Three lower bounds compared for a cosh-type well on the line

(a) A particle on the line has H = −d²/dx² + V with V = cosh²x + sech⁴x (ħ²/2m = 1). E₀ is its lowest energy. Bound E₀ by a solvable potential, by a factorization and by Temple's inequality.
(b) As in (a), with V = 2 cosh²x + sech⁴x.

Bounds are rounded outwards (lower ones down, upper ones up), and energy variances are rounded up. Gaps, percentages and ratios of misses come from the rounded numbers as printed.

(a) The ground state has no node, so work among even states. Put y = sech²x ∈ (0, 1], so that y′ = −2y tanh x, tanh²x = 1 − y and V = 1/y + y².

The Pöschl–Teller potential V₀ = −2y has levels eₙ = −(1 − 2n)² for n < 1/2, and a continuum from 0. Since
  y(V − V₀ − 16/5) = 1 − 16y/5 + 2y² + y³ = y(y − 1/2)² + 3(y − 23/40)² + 13/1600 ≥ 0
min–max gives E₀ ≥ −1 + 16/5 = 11/5.

For real W(x), integrating ‖ψ′ + Wψ‖² by parts gives H = A†A + U, with A = d/dx + W and U = V + W′ − W². As A†A ≥ 0, E₀ ≥ inf U, and a number lies under U if the difference can be written with no negative term. With W = (a + by + ky²) tanh x, U = 1/y − a² + (a² − 2ab + a − 2b)y + (2ab − 2ak − b² + 3b − 4k + 1)y² + (2ak + b² − 2bk + 5k)y³ + (2bk − k²)y⁴ + k²y⁵, and inf U is largest near a = 2.35, b = −2.55 and k = 0.996. For W = (47/20 − 51y/20 + y²) tanh x,
  W′ = 149y/20 − 233y²/20 + 5y³ and W² = 2209/400 − 7003y/400 + 371y²/16 − 6521y³/400 + 61y⁴/10 − y⁵
  U = 1/y − 2209/400 + 9983y/400 − 2707y²/80 + 8521y³/400 − 61y⁴/10 + y⁵
  y(U − 137/50) = 1 − 661y/80 + 9983y²/400 − 2707y³/80 + 8521y⁴/400 − 61y⁵/10 + y⁶ = (y − 7/20)²[(y − 4/5)²[(y − 19/10)² + 21071/9400] + (45387/9400)(y − 586/615)²] + (2111/500000 − 33y/100000) ≥ 0
so E₀ ≥ 137/50 = 2.74.

Let E₁ be the next level in this sector. The Pöschl–Teller potential V₀ = −12y has levels eₙ = −(3 − 2n)² for n < 3/2, and a continuum from 0. Since
  y(V − V₀ − 7) = 1 − 7y + 12y² + y³ = (y − 1/3)²(2/3 + y) + 12(y − 5/18)² ≥ 0
min–max gives E₁ ≥ −1 + 7 = 6. If E₁ ≥ ρ, then (H − E₀)(H − ρ) ≥ 0, so a state of mean energy η < ρ and variance σ² gives Temple's bounds η − σ²/(ρ − η) ≤ E₀ ≤ η.

For ψ = (1 − y/3)φ with φ = (sech x)^(5/2), (H − 3)ψ = (1/y − 115/12 + 33y/2 − 29y²/4 − y³/3)φ. Averaging over the normalized φ², ⟨yⁿ⁺¹⟩/⟨yⁿ⟩ = (2n + 5)/(2(n + 3)), so ⟨1/y²⟩ = 8/3, ⟨1/y⟩ = 4/3, ⟨y⟩ = 5/6, ⟨y²⟩ = 35/48, ⟨y³⟩ = 21/32, ⟨y⁴⟩ = 77/128, ⟨y⁵⟩ = 143/256 and ⟨y⁶⟩ = 2145/4096. Then
  ‖ψ‖² = ⟨1 − 2y/3 + y²/9⟩ = 1 − 5/9 + 35/432 = 227/432
  (ψ, (H − 3)ψ) = ⟨1/y − 119/12 + 709y/36 − 51y²/4 + 25y³/12 + y⁴/9⟩ = 4/3 − 119/12 + 3545/216 − 595/64 + 175/128 + 77/1152 = −59/1728
  ‖(H − 3)ψ‖² = ⟨1/y² − 115/(6y) + 17977/144 − 1323y/4 + 9853y²/24 − 8383y³/36 + 665y⁴/16 + 29y⁵/6 + y⁶/9⟩ = 8/3 − 230/9 + 17977/144 − 2205/8 + 344855/1152 − 58681/384 + 51205/2048 + 4147/1536 + 715/12288 = 7681/12288
so η = 3 + (−59/1728)/(227/432) = 2665/908 and σ² = (7681/12288)/(227/432) − (59/908)² < 1.19. Thus E₀ ≥ 2665/908 − 1.19/(6 − 2665/908) > 2.546.

So 2.740 ≤ E₀ ≤ 2.936, a gap of 21% of the zero-point energy (0.954). Numerically (uncertified) E₀ ≈ 2.8439. On the same scale the lower bounds 2.200, 2.740 and 2.546 miss it by 67%, 11% and 31%, and the upper by 9.7%. Here the factorization comes 0.2979/0.1039 ≈ 2.9 times closer than Temple's inequality.

(b) Put y = sech²x ∈ (0, 1], so that y′ = −2y tanh x, tanh²x = 1 − y and V = 2/y + y².

The Pöschl–Teller potential V₀ = −2y has levels eₙ = −(1 − 2n)² for n < 1/2, and a continuum from 0. Since
  y(V − V₀ − 151/32) = 2 − 151y/32 + 2y² + y³ = (y − 3/4)²(7/2 + y) + (1/32)(1 − y) ≥ 0
min–max gives E₀ ≥ −1 + 151/32 = 119/32.

With W = (a + by) tanh x, U = 2/y − a² + (a² − 2ab + a − 2b)y + (2ab − b² + 3b + 1)y² + b²y³, and inf U is largest near a = 2.39 and b = −1.23. For W = (5/2 − 4y/3) tanh x,
  W′ = 31y/6 − 4y² and W² = 25/4 − 155y/12 + 76y²/9 − 16y³/9
  U = 2/y − 25/4 + 217y/12 − 103y²/9 + 16y³/9
  y(U − 149/36) = 2 − 187y/18 + 217y²/12 − 103y³/9 + 16y⁴/9 = (y − 1/2)²[(1 − y)(71/9 − 16y/9) + 1/12] + 1/144 ≥ 0
so E₀ ≥ 149/36 > 4.138.

The Pöschl–Teller potential V₀ = −12y has levels eₙ = −(3 − 2n)² for n < 3/2, and a continuum from 0. Since
  y(V − V₀ − 246/25) = 2 − 246y/25 + 12y² + y³ = (y − 2/5)²(25/2 + y) + 3y²/10 ≥ 0
min–max gives E₁ ≥ −1 + 246/25 = 221/25 > 26/3.

For ψ = (1 − y/2)φ with φ = sech³x, (H − 4)ψ = (2/y − 14 + 53y/2 − 14y² − y³/2)φ. Averaging over the normalized φ², ⟨yⁿ⁺¹⟩/⟨yⁿ⟩ = 2(n + 3)/(2n + 7), so ⟨1/y²⟩ = 15/8, ⟨1/y⟩ = 5/4, ⟨y⟩ = 6/7, ⟨y²⟩ = 16/21, ⟨y³⟩ = 160/231, ⟨y⁴⟩ = 640/1001, ⟨y⁵⟩ = 256/429 and ⟨y⁶⟩ = 4096/7293. Then
  ‖ψ‖² = ⟨1 − y + y²/4⟩ = 1 − 6/7 + 4/21 = 1/3
  (ψ, (H − 4)ψ) = ⟨2/y − 15 + 67y/2 − 109y²/4 + 13y³/2 + y⁴/4⟩ = 5/2 − 15 + 201/7 − 436/21 + 1040/231 + 160/1001 = 229/2002
  ‖(H − 4)ψ‖² = ⟨4/y² − 56/y + 302 − 798y + 4369y²/4 − 728y³ + 339y⁴/2 + 14y⁵ + y⁶/4⟩ = 15/2 − 70 + 302 − 684 + 17476/21 − 16640/33 + 108480/1001 + 3584/429 + 1024/7293 = 32101/102102
so η = 4 + (229/2002)/(1/3) = 8695/2002 and σ² = (32101/102102)/(1/3) − (687/2002)² < 0.826. Thus E₀ ≥ 8695/2002 − 0.826/(26/3 − 8695/2002) > 4.152.

So 4.152 ≤ E₀ ≤ 4.344, a gap of 15% of the zero-point energy (1.32). Numerically (uncertified) E₀ ≈ 4.3216. On the same scale the lower bounds 3.718, 4.138 and 4.152 miss it by 46%, 14% and 13%, and the upper by 1.7%.